Ground state of a quantum graph with one independent loop and eleven Dirichlet ends

The wires are AB, AC, BE, CD, DF, EG, FI, GH, HJ, HK, IM, JL, KM, AO, BO, CO, DO, EO, FO, GO, IO, JO, KO, MO of length 1. On each, the Hamiltonian is −d²/dx². At an end marked O, ψ = 0. At the vertices A to M, ψ is continuous and its outgoing slopes add up to zero. Bound the lowest level λ₁.

Bounds are rounded outwards (lower ones down, upper ones up), and the tabulated energies are rounded up. Gaps come from the printed bounds.

The total length is 24, and cutting JL would isolate a part from O, so rearrangement onto an interval with one free end gives λ₁ ≥ π²/2304 ≥ 0.00428.

The torsion function w solves −w″ = 1. Its vertex values, named after the vertices, obey Σ(own − neighbour's)/ℓ = Σℓ/2, summed over a vertex's wires, of lengths ℓ:

6A − 2B − 2C = 3
−2A + 6B − 2E = 3
−2A + 6C − 2D = 3
−2C + 6D − 2F = 3
−2B + 6E − 2G = 3
−2D + 6F − 2I = 3
−2E + 6G − 2H = 3
−2G + 6H − 2J − 2K = 3
−2F + 6I − 2M = 3
−2H + 6J − 2L = 3
−2H + 6K − 2M = 3
−2J + 2L = 1
−2I − 2K + 6M = 3

So (A, B, C, D, E, F, G, H, I, J, K, L, M) = (941, 962, 934, 934, 1018, 941, 1165, 1550, 962, 1393, 1165, 1702, 1018)/618.

wire | ℓ | w, with x from the first end | maximum | ∫w | ∫w²
AB | 1 | 941/618 + 55x/103 − x²/2 | 1.665 at x = 55/103 | 1.623 | 2.636
AC | 1 | 941/618 + 151x/309 − x²/2 | 1.642 at x = 151/309 | 1.600 | 2.562
BE | 1 | 481/309 + 365x/618 − x²/2 | 1.731 at x = 365/618 | 1.685 | 2.842
CD | 1 | 467/309 + x/2 − x²/2 | 1.636 at x = 1/2 | 1.595 | 2.544
DF | 1 | 467/309 + 158x/309 − x²/2 | 1.642 at x = 158/309 | 1.600 | 2.562
EG | 1 | 509/309 + 76x/103 − x²/2 | 1.919 at x = 76/103 | 1.850 | 3.427
FI | 1 | 941/618 + 55x/103 − x²/2 | 1.665 at x = 55/103 | 1.623 | 2.636
GH | 1 | 1165/618 + 347x/309 − x²/2 | 2.508 at H | 2.280 | 5.232
HJ | 1 | 775/309 + 76x/309 − x²/2 | 2.538 at x = 76/309 | 2.464 | 6.080
HK | 1 | 775/309 − 38x/309 − x²/2 | 2.508 at H | 2.280 | 5.232
IM | 1 | 481/309 + 365x/618 − x²/2 | 1.731 at x = 365/618 | 1.685 | 2.842
JL | 1 | 1393/618 + x − x²/2 | 2.754 at L | 2.587 | 6.717
KM | 1 | 1165/618 + 27x/103 − x²/2 | 1.919 at x = 27/103 | 1.850 | 3.427
AO | 1 | 941/618 − 316x/309 − x²/2 | 1.523 at A | 0.845 | 0.908
BO | 1 | 481/309 − 653x/618 − x²/2 | 1.557 at B | 0.862 | 0.946
CO | 1 | 467/309 − 625x/618 − x²/2 | 1.511 at C | 0.839 | 0.896
DO | 1 | 467/309 − 625x/618 − x²/2 | 1.511 at D | 0.839 | 0.896
EO | 1 | 509/309 − 709x/618 − x²/2 | 1.647 at E | 0.907 | 1.050
FO | 1 | 941/618 − 316x/309 − x²/2 | 1.523 at F | 0.845 | 0.908
GO | 1 | 1165/618 − 428x/309 − x²/2 | 1.885 at G | 1.026 | 1.350
IO | 1 | 481/309 − 653x/618 − x²/2 | 1.557 at I | 0.862 | 0.946
JO | 1 | 1393/618 − 542x/309 − x²/2 | 2.254 at J | 1.210 | 1.890
KO | 1 | 1165/618 − 428x/309 − x²/2 | 1.885 at K | 1.026 | 1.350
MO | 1 | 509/309 − 709x/618 − x²/2 | 1.647 at M | 0.907 | 1.050

For a positive function, the least value of −w″/w is a lower bound (Barta), so λ₁ ≥ 1/max w ≥ 0.3631. As a trial state, w gives λ₁ ≤ ∫w/∫w² ≈ 34.89/60.93, at most 0.5727.

Grounding one more vertex (ψ = 0 there) gives a lowest level of at most λ₂. The new torsion function peaks at 2.732 for A, 2.698 for B, 2.743 for C, 2.743 for D, 2.600 for E, 2.732 for F, 2.309 for G, 1.608 for H, 2.698 for I, 13/8 for J, 2.309 for K, 2.041 for L and 2.600 for M. With H grounded it has A = 261/178, B = 126/89, C = 132/89, D = 132/89, E = 114/89, F = 261/178, G = 165/178, I = 126/89, J = 1, K = 165/178, L = 3/2, M = 114/89 and peaks on CD, so Barta gives λ₂ ≥ 0.621.

The energy of w is 34.89/60.93 ≈ 0.5726, and its variance is 24/60.93 − 0.5726² ≈ 0.0660. Temple's bound is 0.5726 − 0.0660/(0.621 − 0.5726), which leaves nothing. Each further step solves −v″ = w and replaces w by v. The table gives its energy and variance, and Temple's bound both with λ₂ ≥ 0.621 and with λ₂ ≥ 0.784, which an exact count of levels proves.

step | upper | variance | lower, with 0.621 | with 0.784 | smaller gap/upper | time so far
1 | 0.5727 | 0.0660 | no bound | 0.2603 | 55% | <1 ms
2 | 0.53814 | 0.007123 | 0.4521 | 0.5091 | 5.4% | 3 ms
3 | 0.522571 | 0.003314 | 0.4889 | 0.5098 | 2.4% | 6 ms
4 | 0.51544 | 0.001472 | 0.5014 | 0.5099 | 1.1% | 9 ms

With the bound on λ₂ at 1.52 times the last energy, this converges slowly. On a wire of length ℓ, a solution of energy k² is fixed by its end values, which allows an exact count. The number of levels below k² is Σ⌊kℓ/π⌋ plus the number of negative Gaussian pivots of the vertex matrix with diagonal Σ cot kℓ and off-diagonals −1/sin kℓ.

Here every kℓ is below π, so only the pivots count.

k | pivots, A to M | count
0.7141 | 3.46, 2.79, 2.63, 2.57, 2.56, 2.55, 2.55, 2.55, 2.55, 2.55, 2.22, 0.102, 0.0020 | 0
0.7142 | 3.46, 2.79, 2.62, 2.57, 2.55, 2.55, 2.55, 2.55, 2.55, 2.54, 2.22, 0.102, −0.0068 | 1

The count alone gives 0.50993 ≤ λ₁ ≤ 0.51009.